Density-matrix bounds for the cyanogen radical anion (NCCN⁻) as it twists about C1–C2, (5e, 5o)

The model geometry is planar C2h, with these bond lengths in Å: C1–N1, C2–N2 1.20; C1–C2 1.38. Angle: N1–C1–C2 161°. Dihedral: N1–C1–C2–N2 180°. From there the two halves turn rigidly about C1–C2, until the dihedral N1–C1–C2–N2 is θ = 0°, 30°, 60°, 90°, 120°, 150° and 180°. At each point H is the Coulomb Hamiltonian of 5 electrons in the 5 natural orbitals of a ²B CASSCF/cc-pVDZ solution, with 11 inner orbitals (6 a, 5 b) kept full. This finite model is defined by its integrals in double precision, and its lower bounds say nothing about the continuum.

Orbitals at 180° (C2 labels; main atomic weights):
1 (a): π(C–N, C–C); C 2p 63%, N 2p 37%
2 (b): π(C–N); N 2p 64%, C 2p 35%
3 (b): in-plane π*(C–N); N 2p 54%, C 2p 35%
4 (a): π*(C–N); N 2p 63%, C 2p 37%
5 (b): π*(C–N, C–C); C 2p 64%, N 2p 35%

E(θ) is H's lowest doublet eigenvalue, in millihartree (mEh) from −184.564 hartree. The correlation energy will mean its depth below Φ, the high-spin determinant of these orbitals with most weight in that state. How do the lower bounds hold up along this path, and what do they prove about its shape?

Energy bounds are rounded outwards (lower ones down, upper ones up). The gaps and percentages that follow come from the printed numbers, and are rounded up where marked ≤.

⟨H⟩ is linear in the one- and two-electron density matrices (the moments), so its minimum under conditions that every state obeys is a lower bound, here certified in interval arithmetic. The minimizing moments are called the optimum. With annihilators a, occupations n = a†a and their total N, ⟨B†B⟩ ≥ 0 for any linear combination B of monomials aa (D), a†a† (Q) or a†a (G). For aaa (T1) or a†aa (T2), the three-electron terms cancel in ⟨B†B + BB†⟩ ≥ 0. With S_z = S = 1/2, the sum rules are ⟨X(N↑ − 3)⟩ = ⟨X(N↓ − 2)⟩ = ⟨XS₊⟩ = 0 for X = 1 or a†a.

Full CI gives the trial state Ψ (²B), which is numerically exact, so the gaps below are the lower bounds' own slack.
θ | natural occupations | weight of Φ | correlation energy | E ≤
0° | 1.93 1.90 1.00 0.10 0.06 | 0.92 | 64.7 | −50.821
30° | 1.94 1.90 1.00 0.10 0.06 | 0.92 | 64.3 | −51.680
60° | 1.94 1.91 1.00 0.10 0.06 | 0.92 | 63.3 | −53.789
90° | 1.94 1.91 1.00 0.10 0.05 | 0.92 | 62.0 | −56.206
120° | 1.94 1.91 1.00 0.10 0.05 | 0.93 | 60.7 | −58.182
150° | 1.94 1.91 1.00 0.10 0.05 | 0.93 | 59.8 | −59.375
180° | 1.94 1.91 1.00 0.10 0.05 | 0.93 | 59.4 | −59.756

Lower bounds, with each gap as a share of the correlation energy:
θ | DQ | DQG | DQG+T1 | DQG+T1+T2
0° | −81.2 (47%) | −51.993 (1.8%) | −50.873 (0.080%) | −50.822 (≤ 0.0016%)
30° | −82.2 (47%) | −52.887 (1.9%) | −51.751 (0.11%) | −51.681 (≤ 0.0016%)
60° | −84.6 (49%) | −55.048 (2.0%) | −53.874 (0.13%) | −53.790 (≤ 0.0016%)
90° | −87.1 (50%) | −57.473 (2.0%) | −56.300 (0.15%) | −56.207 (≤ 0.0017%)
120° | −88.9 (51%) | −59.385 (2.0%) | −58.277 (0.16%) | −58.183 (≤ 0.0017%)
150° | −89.9 (51%) | −60.464 (1.8%) | −59.457 (0.14%) | −59.376 (≤ 0.0017%)
180° | −90.1 (51%) | −60.772 (1.7%) | −59.819 (0.11%) | −59.757 (≤ 0.0017%)
mean seconds | 0.03 | 0.07 | 0.1 | 0.5

Next is the DQG optimum, uncertified. An eigenvalue is the least value of a condition's mean square over B with coefficients of norm 1 (– if above −10⁻⁵).
θ | DQG gap | largest difference from Ψ's occupations | T1 eigenvalue | T2 eigenvalue | gap closed by T1
0° | 1.172 | 0.0028 | −0.0067 | −0.011 | 96%
30° | 1.207 | 0.0027 | −0.0065 | −0.011 | 94%
60° | 1.259 | 0.0029 | −0.0062 | −0.0099 | 93%
90° | 1.267 | 0.0031 | −0.0057 | −0.0091 | 93%
120° | 1.203 | 0.0031 | −0.0051 | −0.0083 | 92%
150° | 1.089 | 0.0031 | −0.0045 | −0.0075 | 92%
180° | 1.016 | 0.0029 | −0.0043 | −0.0071 | 94%

At 0°, Ψ has the leading weights |22100⟩ 0.921, |11111⟩ 0.035, |20120⟩ 0.023 (digits are occupations of that point's natural orbitals, in order). The DQG optimum violates T1, for example on orbitals 1 [in-plane π(C–N, C–C)], 2 [in-plane π(C–N)] and 5 [in-plane π*(C–N, C–C)]. Take B₁ = a₅↓a₂↓a₁↑ and B₂ = a₅↑a₂↓a₁↓ (braces are anticommutators).
rounded mean of | Ψ | DQG
{B₁†, B₁} = n₁↑n₂↓n₅↓ + (1−n₁↑)(1−n₂↓)(1−n₅↓) = 1 − n₁↑ − n₂↓ − n₅↓ + n₁↑n₂↓ + n₁↑n₅↓ + n₂↓n₅↓ | 0.014 | 0.003
{B₂†, B₂} = n₁↓n₂↓n₅↑ + (1−n₁↓)(1−n₂↓)(1−n₅↑) | 0.001 | −0.001
{B₁†, B₂} = [n₂↓ + (1−n₂↓)]a†₁↑a†₅↓a₅↑a₁↓ = a†₁↑a†₅↓a₅↑a₁↓ | 0.003 | 0.006
The last column's −0.001 for B₂ is already impossible, and the cross term makes it worse. For B = B₁ − B₂, ⟨B†B + BB†⟩ = 0.003 − 0.001 − 2×0.006 = −0.010, against 0.009 in Ψ. Alone, this 2×2 block, the better of two tried, gives E ≥ −51.793, closing 17% of the gap.

At 90°, where the DQG gap is largest in mEh, Ψ has the leading weights |22100⟩ 0.924, |11111⟩ 0.032, |20120⟩ 0.024. The DQG optimum violates T1, for example on orbitals 1 [π(C–N, C–C)], 4 [π*(C–N)] and 5 [π*(C–N, C–C)]. Take B₁ = a₅↓a₄↑a₁↑ and B₂ = a₅↑a₄↑a₁↓.
rounded mean of | Ψ | DQG
{B₁†, B₁} = n₁↑n₄↑n₅↓ + (1−n₁↑)(1−n₄↑)(1−n₅↓) = 1 − n₁↑ − n₄↑ − n₅↓ + n₁↑n₄↑ + n₁↑n₅↓ + n₄↑n₅↓ | 0.0122 | 0.0035
{B₂†, B₂} = n₁↓n₄↑n₅↑ + (1−n₁↓)(1−n₄↑)(1−n₅↑) | 0.0008 | 0.0001
{B₁†, B₂} = [n₄↑ + (1−n₄↑)]a†₁↑a†₅↓a₅↑a₁↓ = a†₁↑a†₅↓a₅↑a₁↓ | 0.0031 | 0.0047
In the last column the cross term's size exceeds the Cauchy–Schwarz limit √(0.0035×0.0001) = 0.0006. For B = B₁ − B₂, ⟨B†B + BB†⟩ = 0.0035 + 0.0001 − 2×0.0047 = −0.0058, against 0.0068 in Ψ. Alone, this 2×2 block gives E ≥ −57.338, closing 11% of the gap.

That optimum also violates T2, for example on orbitals 1 [π(C–N, C–C)], 2 [π(C–N)], 4 [π*(C–N)] and 5 [π*(C–N, C–C)]. Take B₁ = a†₄↓a₅↑a₂↓ and B₂ = a†₅↓a₅↑a₁↓.
rounded mean of | Ψ | DQG
{B₁†, B₁} = n₂↓(1−n₄↓)n₅↑ + (1−n₂↓)n₄↓(1−n₅↑) = n₄↓ − n₂↓n₄↓ + n₂↓n₅↑ − n₄↓n₅↑ | 0.030 | 0.031
{B₂†, B₂} = n₁↓n₅↑(1−n₅↓) + (1−n₁↓)(1−n₅↑)n₅↓ | 0.013 | 0.003
{B₁†, B₂} = −[n₅↑ + (1−n₅↑)]a†₂↓a†₅↓a₄↓a₁↓ = −a†₂↓a†₅↓a₄↓a₁↓ | 0.017 | 0.015
In the last column the cross term's size exceeds the Cauchy–Schwarz limit √(0.031×0.003) = 0.010. For B = B₁ − 2B₂, ⟨B†B + BB†⟩ = 0.031 + 4×0.003 − 4×0.015 = −0.017, against 0.014 in Ψ. Alone, this 2×2 block gives E ≥ −57.393, closing 6.3% of the gap.

At 180°, Ψ has the leading weights |22100⟩ 0.927, |11111⟩ 0.029, |20120⟩ 0.027. The DQG optimum violates T1, for example on orbitals 1 [π(C–N, C–C)], 2 [π(C–N)] and 5 [π*(C–N, C–C)]. Take B₁ = a₅↓a₂↓a₁↑ and B₂ = a₅↑a₂↓a₁↓.
rounded mean of | Ψ | DQG
{B₁†, B₁} = n₁↑n₂↓n₅↓ + (1−n₁↑)(1−n₂↓)(1−n₅↓) = 1 − n₁↑ − n₂↓ − n₅↓ + n₁↑n₂↓ + n₁↑n₅↓ + n₂↓n₅↓ | 0.0108 | 0.0042
{B₂†, B₂} = n₁↓n₂↓n₅↑ + (1−n₁↓)(1−n₂↓)(1−n₅↑) | 0.0009 | −0.0002
{B₁†, B₂} = [n₂↓ + (1−n₂↓)]a†₁↑a†₅↓a₅↑a₁↓ = a†₁↑a†₅↓a₅↑a₁↓ | 0.0031 | 0.0044
The last column's −0.0002 for B₂ is already impossible, and the cross term makes it worse. For B = B₁ − B₂, ⟨B†B + BB†⟩ = 0.0042 − 0.0002 − 2×0.0044 = −0.0048, against 0.0055 in Ψ. Alone, this 2×2 block gives E ≥ −60.600, closing 17% of the gap.

One point's lower bound and another's upper bound enclose E(0°) − E(180°), which the trial energies put at 8.935.
conditions | at least | at most | width over that
DQG | −51.993 − (−59.756) = 7.763 | −50.821 − (−60.772) = 9.951 | 24%
DQG+T1 | −50.873 − (−59.756) = 8.883 | −50.821 − (−59.819) = 8.998 | 1.3%
DQG+T1+T2 | −50.822 − (−59.756) = 8.934 | −50.821 − (−59.757) = 8.936 | 0.022%
DQG+T1 proves that 180° is the lowest of these points in this orbital space, whereas DQG cannot rule out 150°.